Two qubits with XX coupling, and one mode with anisotropic coupling

With Pauli matrices X, Y, Z and an untruncated oscillator a, in units of a's quantum,
H = 0.5Z₁ + Z₂ − 0.25X₁X₂ + a†a + [(0.8X₁ + 0.4iY₁ + 0.4X₂ + 0.2iY₂)a† + h.c.].
Bound the ground energy E from below, by sums of squares and by constraints on the ground state's moments.

Bounds are rounded outwards (lower ones down, upper ones up). Gaps and percentages come from the printed numbers, unless stated otherwise.

H is real and commutes with Z₁Z₂(−1)^(a†a). A Ritz state with up to 12 quanta gives E ≤ −2.42099444, which is S ≈ 0.900 below the uncoupled level at −1.521. Dropping the square A†A with A = 0.8X₁ + 0.4iY₁ + 0.4X₂ + 0.2iY₂ + a leaves −1 + 1.14Z₁ + 1.16Z₂ − 0.89X₁X₂ − 0.16Y₁Y₂, so E ≥ −3.4131, a gap of 1.1 S.

Any other squares A†A may be dropped too, if what remains acts on the qubits alone. Letting A combine a, a† and qubit operators of the same symmetry gives −2.5916, closing 83% of that gap. Further terms in A, the best pair first, with the runners-up in brackets:
Z₁a and Z₁a†: −2.4538, 97% closed (in their place, the pair with Z₁Z₂a would reach about −2.4920 and that with Y₁Y₂a −2.5156).
X₁X₂a and X₁X₂a†: −2.4322, 99% closed (in their place, the pair with iY₁X₂a would reach about −2.4322 and that with Z₂a −2.4529).
Z₁Z₂a and Z₁Z₂a†: −2.4227, 99.8% closed (in their place, the pair with Y₁Y₂a would reach about −2.4230 and that with iX₁Y₂a −2.4239).

Pruned and rounded, such a certificate is H = R + Σ Qᵢⱼvᵢ†vⱼ, with Q positive semidefinite and given by its lower triangle:
v = (X₁, iY₁, X₂, X₁Z₂, a, a†, Z₁a, Z₁a†, X₁X₂a, X₁X₂a†),
Q = [1.366; −0.33, 0.184; −0.009, 0.01, 0.129; 0.5, 0, −0.054, 0.418; 0.54, −0.105, 0.066, 0.114, 0.363; 0.11, −0.13, −0.016, −0.114, 0.06, 0.134; 0.153, −0.076, −0.023, −0.012, 0.08, 0.07, 0.051; −0.222, 0.115, 0.012, −0.012, −0.07, −0.08, −0.049, 0.074; 0.231, −0.08, 0.138, 0.026, 0.116, 0.015, −0.003, −0.044, 0.222; 0.119, 0.069, −0.027, 0.226, −0.015, −0.116, −0.044, 0.037, −0.011, 0.156].
Expanding reproduces H's terms with oscillators, for example:
X₁a: 0.54 + 0.11 − 0.076 + 0.115 + 0.138 − 0.027 = 0.8
iY₁a: −0.153 − 0.222 + 0.105 − 0.13 = −0.4
X₂a: 0.231 + 0.119 + 0.066 − 0.016 = 0.4
iY₂a: 0.026 − 0.226 = −0.2
a†a: 0.363 + 0.134 + 0.051 + 0.074 + 0.222 + 0.156 = 1
X₁Z₂a: 0.114 − 0.114 = 0
iY₁Z₂a: 0.012 − 0.012 = 0
Z₁X₂a: 0.08 − 0.069 − 0.023 + 0.012 = 0
a²: 0.06 − 0.049 − 0.011 = 0
Z₁a²: −0.07 + 0.07 = 0
What remains is R = −2.461, so E ≥ −2.461. This short version closes 96% of the first gap.

Allowing every A that is linear in the oscillator is the same as minimizing ⟨H⟩ over moments of degree 2 with all ⟨A†A⟩ ≥ 0, and gives −2.4221. An eigenstate also has ⟨[H, O]⟩ = 0, which that optimum violates. Of the most violated cases, these four gain most, with shares from unrounded bounds:
[H, X₁a] = −0.8 + 0.4Z₁ − 0.4X₁X₂ − 0.2iX₁Y₂ − X₁a + iY₁a − 0.8(Z₁a² − Z₁a†a) has the mean 0.0041. Imposed alone, it closes under 1% of what is left.
[H, X₂a] = −0.4 + 0.2Z₂ − 0.8X₁X₂ − 0.4iY₁X₂ − X₂a + 2iY₂a − 0.4(Z₂a² − Z₂a†a) has the mean −0.0030. Imposed alone, it closes under 1% of what is left.
[H, Z₁X₂a] = −0.4Z₁ − 0.4X₁X₂ − 0.8iY₁X₂ + 0.2Z₁Z₂ + 0.5iY₁a − Z₁X₂a + 2iZ₁Y₂a + 0.8(X₁X₂a² − X₁X₂a†a) − 1.6i(Y₁X₂a² + Y₁X₂a†a) − 0.4(Z₁Z₂a² − Z₁Z₂a†a) has the mean 0.0030. Imposed alone, it closes under 1% of what is left.
[H, iZ₁Y₂a] = 0.2Z₁ − 0.4iX₁Y₂ + 0.8Y₁Y₂ − 0.4Z₁Z₂ + 2Z₁X₂a − iZ₁Y₂a + 0.8i(X₁Y₂a² − X₁Y₂a†a) + 1.6(Y₁Y₂a² + Y₁Y₂a†a) − 0.8(Z₁Z₂a² + Z₁Z₂a†a) has the mean 0.0049. Imposed alone, it closes under 1% of what is left.
A ground state has ⟨O†[H, O]⟩ ≥ 0 as well, since O cannot lower its energy. One case limits the fourth moment:
O = a²: ⟨1.6X₁a†²a + 0.8iY₁a†²a + 0.8X₂a†²a + 0.4iY₂a†²a + 2a†²a²⟩ ≤ 0.

In the table O runs over the products whose commutator fits the degree, and ⟨Oᵢ†[H, Oⱼ]⟩ is a positive matrix.
constraints | moments | lower bound | gap/S | time
degree 2: squares | 27 | −2.4221 | 0.0012 | 10 ms
and [H, O] | 27 | −2.42130 | 3.4e-4 | 10 ms
and O†[H, O] | 27 | −2.42130 | 3.4e-4 | 20 ms
degree 4: squares alone | 65 | −2.4221 | 0.0012 | 20 ms
and O†[H, O] for O = a² | 65 | −2.42192 | 0.0010 | 20 ms
and [H, O] | 65 | −2.42114 | 1.6e-4 | 20 ms
and O†[H, O] | 65 | −2.42099446* | 2.2e-8 | 90 ms
*Proved, but the solver was too inaccurate to tell whether these constraints give more.
Squares of degree 4 alone gain nothing, as their quartic terms cannot cancel. The solver's residuals are bounded with the ground state's ‖aᵏψ‖ ≤ 1.8ᵏ, which follows from taking those powers for O. Maximizing ⟨H⟩ under the last row's constraints gives E ≤ −2.4209944 with no trial state.

With ⟨H⟩ held below the Ritz bound, the sixth row encloses these moments of the equal mixture of ground states:
moment | first row's optimum (uncertified) | proved
⟨Z₁⟩ | −0.469 | [−0.4733, −0.4722]
⟨Z₂⟩ | −0.772 | [−0.7732, −0.7727]
⟨X₁X₂⟩ | 0.505 | [0.4995, 0.5005]
⟨X₁a⟩ | −0.749 | [−0.739, −0.737]
⟨iY₁a⟩ | 0.240 | [0.2418, 0.2427]
⟨X₂a⟩ | −0.574 | [−0.569, −0.567]
⟨iY₂a⟩ | 0.165 | [0.1648, 0.1653]
⟨a²⟩ | 0.700 | [0.686, 0.689]
⟨a†a⟩ | 0.627 | [0.606, 0.610]